Spectral gap of a quantum graph with 14 vertices and 21 wires

The wires are AG, DG, EH, IJ, IK, JN of length 1; BE, CF, EF, EG, FI, GK, HJ, HK of length 2; AB, AK, BC, BD, CL, DM, GH of length 3. The Hamiltonian is −d²/dx², with ψ continuous and outgoing slopes that add up to zero at each vertex, so λ₁ = 0. Bound the gap λ₂. Does deleting a wire raise it or lower it?

Bounds are rounded outwards (lower ones down, upper ones up). Percentages and ratios come from the printed bounds.

Cutting CL, DM or JN disconnects the graph, so rearrangement compares it only with an interval of the same length 43 (Nicaise): λ₂ ≥ π²/1849 ≥ 0.00533.

From above, take ψ linear on each wire, with A = −2, B = 0, C = 7, D = −3, E = −1, F = 2, G = −2, H = −2, I = −1, J = −1, K = −2, L = 12, M = −5, N = −1.

wire | ℓ | ∫ψ′² | ∫ψ | ∫ψ²
AB | 3 | 4/3 | −3 | 4
AG | 1 | 0 | −2 | 4
AK | 3 | 0 | −6 | 12
BC | 3 | 49/3 | 21/2 | 49
BD | 3 | 3 | −9/2 | 9
BE | 2 | 1/2 | −1 | 2/3
CF | 2 | 25/2 | 9 | 134/3
CL | 3 | 25/3 | 57/2 | 277
DG | 1 | 1 | −5/2 | 19/3
DM | 3 | 4/3 | −12 | 49
EF | 2 | 9/2 | 1 | 2
EG | 2 | 1/2 | −3 | 14/3
EH | 1 | 1 | −3/2 | 7/3
FI | 2 | 9/2 | 1 | 2
GH | 3 | 0 | −6 | 12
GK | 2 | 0 | −4 | 8
HJ | 2 | 1/2 | −3 | 14/3
HK | 2 | 0 | −4 | 8
IJ | 1 | 0 | −1 | 1
IK | 1 | 1 | −3/2 | 7/3
JN | 1 | 0 | −1 | 1
all | 43 | 169/3 | −6 | 1511/3

With its mean removed, λ₂ ≤ (169/3)/(1511/3 − (−6)²/43) = 7267/64865 ≤ 0.1121.

On all such functions, ∫ψ′² − 0.108∫ψ² has the diagonal (1.415, 1.104, 0.8787, 1.415, 2.248, 1.284, 3.009, 2.045, 2.356, 2.356, 2.045, 0.2253, 0.2253, 0.964) and the off-diagonals −1.018 for ℓ = 1, −0.536 for ℓ = 2 and −0.3873 for ℓ = 3. Of its pivots 1.41, 0.998, 0.728, 1.23, 1.85, 0.606, 0.129, −11.2, 2.39, 2.13, 3.77, 0.046, 0.028, 0.172, one is negative, so these functions' gap exceeds 0.108. The rest of a general ψ vanishes at the vertices, adds its energy without a cross term, and costs at least π²/9. By Cauchy–Schwarz, 1/λ₂ ≤ 1/0.108 + 9/π², so λ₂ ≥ 0.09831. Dividing the wires into equal elements, the same two arguments give:

length | nodes | lower | upper | width/upper | time
1 | 36 | 0.1017 | 0.1029 | 1.2% | 2 ms
1/2 | 79 | 0.10188 | 0.10215 | 0.26% | 5 ms
1/4 | 165 | 0.101920 | 0.101986 | 0.065% | 20 ms
1/8 | 337 | 0.101928 | 0.101946 | 0.018% | 0.1 s

On a wire of length ℓ, a solution of energy k² is fixed by its end values, which allows an exact count. The number of levels below k² is Σ⌊kℓ/π⌋ plus the number of negative Gaussian pivots of the vertex matrix with diagonal Σ cot kℓ and off-diagonals −1/sin kℓ.

Here every kℓ is below π, so only the pivots count.

k | pivots, A to N | count
0.31926 | 4.43, 3.12, 2.28, 3.85, 5.81, 1.91, 0.367, −39.2, 7.49, 6.68, 11.8, 0.136, 0.047, 0.0052 | 1
0.31927 | 4.43, 3.12, 2.27, 3.85, 5.81, 1.91, 0.366, −39.4, 7.49, 6.68, 11.8, 0.136, 0.047, −0.0016 | 2

The count alone gives 0.1019269 ≤ λ₂ ≤ 0.1019334, and its lower bound is 19 times the first one. The elements' best lower bound is sharper, so in all 0.101928 ≤ λ₂ ≤ 0.1019334.

Deleting a wire removes both a connection and some length. The same count is repeated for each wire that lies on a loop.

deleted | trial ψ at its vertices | new λ₂ ≥ | new λ₂ ≤ | change of midpoint
BC | 0, 7 | 0.068227 | 0.068228 | −33%
CF | 7, 2 | 0.058867 | 0.058868 | −42%
BD | 0, −3 | 0.091136 | 0.091137 | −11%
EF | −1, 2 | 0.087403 | 0.087404 | −14%
FI | 2, −1 | 0.082385 | 0.082387 | −19%
AB | −2, 0 | 0.096432 | 0.096433 | −5.4%
BE | 0, −1 | 0.099253 | 0.099254 | −2.6%
DG | −3, −2 | 0.058486 | 0.058487 | −43%
EG | −1, −2 | 0.097990 | 0.097991 | −3.9%
EH | −1, −2 | 0.095665 | 0.095666 | −6.1%
HJ | −2, −1 | 0.10211 | 0.10212 | +0.18%
IK | −1, −2 | 0.093076 | 0.093077 | −8.7%
AG | −2, −2 | 0.10192 | 0.10193 | unresolved
AK | −2, −2 | 0.10385 | 0.10386 | +1.9%
GH | −2, −2 | 0.10328 | 0.10329 | +1.3%
GK | −2, −2 | 0.10263 | 0.10264 | +0.69%
HK | −2, −2 | 0.10276 | 0.10277 | +0.82%
IJ | −1, −1 | 0.099698 | 0.099699 | −2.2%

Among these, the largest rise is 1.9%, for AK, and the largest fall is 43%, for DG.